Density-matrix conditions for a 12-site piece of the triangular lattice in the Hubbard model

The sites, with one orbital each, lie on a triangular grid:

 1   2
   3   4   5
         6   7   8
               9  10  11
                    12

The 18 nearest-neighbour bonds are 1–2–…–12, 1–3, 2–4, 4–6, 5–7, 7–9, 8–10 and 10–12. The Hamiltonian is H = −t Σ hᵢⱼ + U Σ nᵢ↑nᵢ↓, where hᵢⱼ = Σσ (c†ᵢσ cⱼσ + h.c.) hops along a bond. Here t = 1 and U = 2, so energies are in units of t.

We bound E₀, the lowest energy of this finite lattice model with six electrons and any spin, by minimizing ⟨H⟩ under conditions that every two-electron density matrix obeys. The dual solutions are verified in interval arithmetic.

Bounds are rounded outwards (lower ones down, upper ones up). Gaps and percentages come from the printed numbers.

The one-electron levels are −3.204, −2.724, −2, −1.201, 0.201, 1 (five times), 1.724 and 2.204, so six free electrons close a shell below a gap of 0.799. The best determinant found gives E₀ ≤ −14.3024 and a Lanczos vector of spin 0 over 48,400 determinants gives E₀ ≤ −14.5680, a correlation energy of 0.2656.

Averaged over spin rotations and the 16 permutations of the sites that preserve H, the one- and two-electron density matrices have 1566 distinct entries, which fix ⟨H⟩ and are tied by ⟨Σnᵢ⟩ = 6 and ⟨c†c(Σnᵢ − 6)⟩ = 0. Condition D asks for ⟨A†A⟩ ≥ 0 for every combination A of products cc, which gives blocks of 78 singlet and 66 triplet pairs. Alone, it lets all 15 electron pairs take the ground state of two electrons with the one-body terms divided by 5. That energy is at least −1.2149 for a singlet and −1.1857 for a triplet, so E₀ ≥ 15×(−1.2149) = −18.2235. This puts 5.27 electrons in one orbital.

Q does the same for c†c†, and G for c†c less a constant, with 144 charge and 144 spin operators. T1 and T2 ask for ⟨A†A + AA†⟩ ≥ 0 with A made of ccc or of c†cc, in which three-electron terms cancel. Here their terms lie on at most two sites or on one of the 25 connected triples. Symmetry splits the blocks further.

conditions | largest block | seconds | E₀ ≥ | gap/correlation energy
DQ | 40 | 3.0 | −15.059 | 185%
DG | 68 | 4.5 | −14.6004 | 12%
DQG | 68 | 5.2 | −14.5896 | 8.1%
DQG + T1 | 79 | 6.6 | −14.5896 | 8.1%
DQG + T2 terms within a bond | 68 | 5.2 | −14.5896 | 8.1%
DQG + T2 terms on any two sites | 188 | 8.0 | −14.5871 | 7.2%
DQG + T1 + T2 | 245 | 12 | −14.5800 | 4.5%

The optima found violate the missing conditions by these lowest eigenvalues, for A with a unit vector of coefficients over distinct products of spin orbitals.

optimum | Q (singlet, triplet) | G (charge, spin) | T1 (spin ½, 3/2) | T2 (spin ½, 3/2)
D | −1.9, −1.9 | −3.1, −11 | −1.5, −1.0 | −5.1, −4.9
DQ | imposed | −0.037, −0.091 | −0.018, −0.0033 | −0.079, −0.078
DG | −0.018, ≥ 0 | imposed | −0.0054, ≥ 0 | −0.0051, −0.00099
DQG | imposed | imposed | ≈ 0, ≥ 0 | −0.0017, −0.00076
DQG + T1 | imposed | imposed | imposed | −0.0017, −0.00076

Taking one block out of DQG lowers its unrounded bound by 0.179 for G's spin block, 0.105 for D's singlets, 0.011 for Q's singlets, 0.011 for G's charge block and 0.007 for D's triplets, and by under 0.001 for Q's triplets. Some of the uncertified optimal moments compare with the symmetry-averaged trial state's as follows.

moment | DQ | DQG | all five | trial state
⟨n₁⟩ | 0.431 | 0.431 | 0.432 | 0.433
⟨n₂⟩ | 0.577 | 0.575 | 0.576 | 0.577
⟨n₄⟩ | 0.533 | 0.529 | 0.527 | 0.525
⟨n₅⟩ | 0.505 | 0.503 | 0.504 | 0.504
⟨n₇⟩ | 0.587 | 0.590 | 0.590 | 0.590
⟨n₁↑n₁↓⟩ | 0.009 | 0.026 | 0.027 | 0.027
⟨n₂↑n₂↓⟩ | 0.025 | 0.056 | 0.057 | 0.058
⟨n₄↑n₄↓⟩ | 0.017 | 0.047 | 0.049 | 0.049
⟨n₅↑n₅↓⟩ | 0.016 | 0.040 | 0.041 | 0.042
⟨n₇↑n₇↓⟩ | 0.029 | 0.061 | 0.062 | 0.064
⟨h₁₂⟩ | 0.956 | 0.961 | 0.963 | 0.967
⟨h₂₃⟩ | 1.118 | 1.127 | 1.129 | 1.133
⟨h₂₄⟩ | 0.840 | 0.845 | 0.845 | 0.845
⟨h₄₅⟩ | 0.701 | 0.704 | 0.704 | 0.701
⟨h₅₆⟩ | 0.983 | 0.989 | 0.991 | 0.993
⟨S₁·S₂⟩ | −0.129 | −0.099 | −0.099 | −0.100
⟨S₂·S₃⟩ | −0.203 | −0.146 | −0.146 | −0.147
⟨S₂·S₄⟩ | −0.105 | −0.078 | −0.077 | −0.076
⟨S₄·S₅⟩ | −0.073 | −0.054 | −0.053 | −0.052
natural occupation 2 | 1.982 | 1.979 | 1.978 | 1.977
natural occupation 3 | 1.914 | 1.949 | 1.953 | 1.964
natural occupation 4 | 0.018 | 0.025 | 0.026 | 0.021
natural occupation 5 | 0.018 | 0.011 | 0.011 | 0.011

As U varies, the first three rungs give these lower bounds.

U | best determinant | trial spin | E₀ ≤ | DQ | DG | DQG | last gap/correlation energy
−4 | −19.200 | 0 | −20.602 | −62.112 | −20.775 | −20.756 | 11%
1 | −15.0759 | 0 | −15.1467 | −15.331 | −15.1550 | −15.1523 | 7.9%
2 | −14.3024 | 0 | −14.5680 | −15.059 | −14.6004 | −14.5896 | 8.1%
4 | −12.776 | 0 | −13.704 | −14.783 | −13.820 | −13.784 | 8.6%
8 | −10.383 | 0 | −12.681 | −14.564 | −13.001 | −12.922 | 10%
16 | −8.533 | 0 | −11.782 | −14.421 | −12.391 | −12.276 | 15%